Partition function of an Ising spin glass on the Frucht graph

Spins σ = ±1 on sites a to l have H = −ΣJσσ′ over 18 bonds.
J = 1: fk, kl
J = −1: ab, ci, ij
J = 2: ag, cd, dj, ej, fg
J = −2: ah, bc, bh, de, ef, gk, hl, il
Bound ln Z at kT = 3.

Bounds are rounded outwards (lower ones down, upper ones up), and the gaps between them come from the printed numbers.

As a trial state, keep only the tree ag, ah, bc, cd, dj, ef, fg, gk, hl, ij, il. Correlations multiply along it, with t₁ = tanh(1/3) = 0.3215 and t₂ = tanh(2/3) = 0.5828, so the other bonds' J⟨σσ⟩ are: ab via hlijdc, t₁t₂⁶; bh via cdjil, −2t₁t₂⁵; ci via dj, t₁t₂²; de via jilhagf, 2t₁t₂⁷; ej via fgahli, −2t₁t₂⁶; fk via g, −t₂²; kl via gah, −t₂⁴. Gibbs–Bogoliubov adds (−t₂² + t₁t₂² − t₂⁴ − 2t₁t₂⁵ − t₁t₂⁶ + 2t₁t₂⁷)/T to 12 ln 2 + 10 ln cosh(2/3) + ln cosh(1/3), so ln Z ≥ 10.318. Retuning the tree's correlations gives 10.357, with gk moving most, to −0.42.

If a random tree contains each bond with probability ρ, then H is the mean of tree models with couplings J/ρ, and convexity bounds ln Z from above. With the two trees
ab, ag, cd, de, dj, ef, fg, fk, hl, il, kl
ag, ah, bc, bh, ci, dj, ej, fg, gk, hl, ij
equally likely, ln Z ≤ 12 ln 2 + (13/2) ln cosh(2/3) + (9/2) ln cosh(4/3) ≤ 12.850. Weighting all spanning trees by Π|J| makes ρ = |J| times the effective resistance: it runs from about 0.40 on ab to about 0.77 on ef. The unrounded values give 12.650.

Any n sites can hold Σρ ≤ n − 1, and within that limit the best ρ evens out |J|/ρ. Taking the densest part each time, and then contracting it, gives de, dj, ej, with Σ|J| = 6 for two tree bonds; then the rest, with Σ|J| = 25 for nine tree bonds. So ln Z ≤ 12 ln 2 + 2 ln cosh(1) + 9 ln cosh(25/27) ≤ 12.593, whatever the signs.

Splitting Z by the relative signs of some spins merges them into one, which feels the sum of their fields. Each line bounds one branch's ln Z with its own best ρ, after any constant ΣJσσ′/T among the merged spins.
d = j: field 2c − i; 2/3 + 11 ln 2 + 9 ln cosh(23/27) + ln cosh(2/3) ≤ 11.4321
d = −j: field 2c − 4e + i; −2/3 + 11 ln 2 + ln cosh(4/3) + 9 ln cosh(25/27) ≤ 11.0724
d = j = c: field −2b − 2i; 4/3 + 10 ln 2 + 8 ln cosh(7/8) + ln cosh(2/3) ≤ 11.209
d = j = −c: field 2b; 10 ln 2 + 6 ln cosh(5/6) + 3 ln cosh(2/3) ≤ 9.434
d = −j = c: field −2b − 4e; 10 ln 2 + ln cosh(4/3) + 7 ln cosh(19/21) + ln cosh(2/3) ≤ 10.390
d = −j = −c: field 2b − 4e + 2i; −4/3 + 10 ln 2 + ln cosh(4/3) + 8 ln cosh(23/24) ≤ 9.525
d = j = c = h: field −2a − 4b − 2i − 2l; 4/3 + 9 ln 2 + ln cosh(4/3) + 3 ln cosh(1) + 3 ln cosh(8/9) + ln cosh(2/3) ≤ 10.844
d = j = c = −h: field 2a − 2i + 2l; 4/3 + 9 ln 2 + 2 ln cosh(1) + 4 ln cosh(5/6) + ln cosh(2/3) + ln cosh(1/3) ≤ 9.955
d = j = −c = h: field −2a − 2l; 9 ln 2 + 2 ln cosh(5/6) + 3 ln cosh(7/9) + 2 ln cosh(2/3) + ln cosh(1/3) ≤ 8.163
d = j = −c = −h: field 2a + 4b + 2l; 9 ln 2 + ln cosh(4/3) + ln cosh(1) + 4 ln cosh(5/6) + 2 ln cosh(2/3) ≤ 9.048
d = −j = c = h: field −2a − 4b − 4e − 2l; 9 ln 2 + 2 ln cosh(4/3) + 5 ln cosh(1) + ln cosh(2/3) ≤ 10.030
d = −j = c = −h: field 2a − 4e + 2l; 9 ln 2 + ln cosh(4/3) + 5 ln cosh(14/15) + ln cosh(2/3) + ln cosh(1/3) ≤ 9.128
d = −j = −c = h: field −2a − 4e + 2i − 2l; −4/3 + 9 ln 2 + ln cosh(4/3) + 6 ln cosh(1) + ln cosh(1/3) ≤ 8.270
d = −j = −c = −h: field 2a + 4b − 4e + 2i + 2l; −4/3 + 9 ln 2 + 2 ln cosh(4/3) + 6 ln cosh(19/18) ≤ 9.181
The table sums Z over these branches and those of further splits, giving each its own retuned tree for the lower bound. The spins are picked greedily for the upper bound, in an untimed search. Gaps are relative to ln Z − 12 ln 2, which by enumeration is 2.480.
spins merged | ln Z ≥ | ln Z ≤ | gap | time
dj | 10.549 | 11.962 | 57% | 0.1 s
djc | 10.573 | 11.795 | 49% | 0.2 s
djch | 10.634 | 11.774 | 46% | 0.3 s
djchb | 10.647 | 11.485 | 34% | 0.6 s
djchbi | 10.722 | 11.257 | 22% | 1 s
djchbil | 10.707 | 11.306 | 24% | 2 s
djchbilg | 10.766 | 11.161 | 16% | 3 s

Of three rings of 3 bonds, all are frustrated; of one ring of 4 bonds, none is frustrated. Enumeration gives the levels −19 (×8), −17 (×32), −15 (×58), −13 (×108), … and ln Z = 10.798. Bethe's choice ρ = 1 gives 11.288, which the bounds already show to be too high. At other temperatures, without branching, ln Z is bounded as follows.
T | tree ≥ | exact | reweighted ≤
12 | 8.46 | 8.51 | 8.62
6 | 8.88 | 9.03 | 9.49
3/2 | 15.08 | 15.83 | 21.62
3/4 | 26.96 | 27.69 | 42.04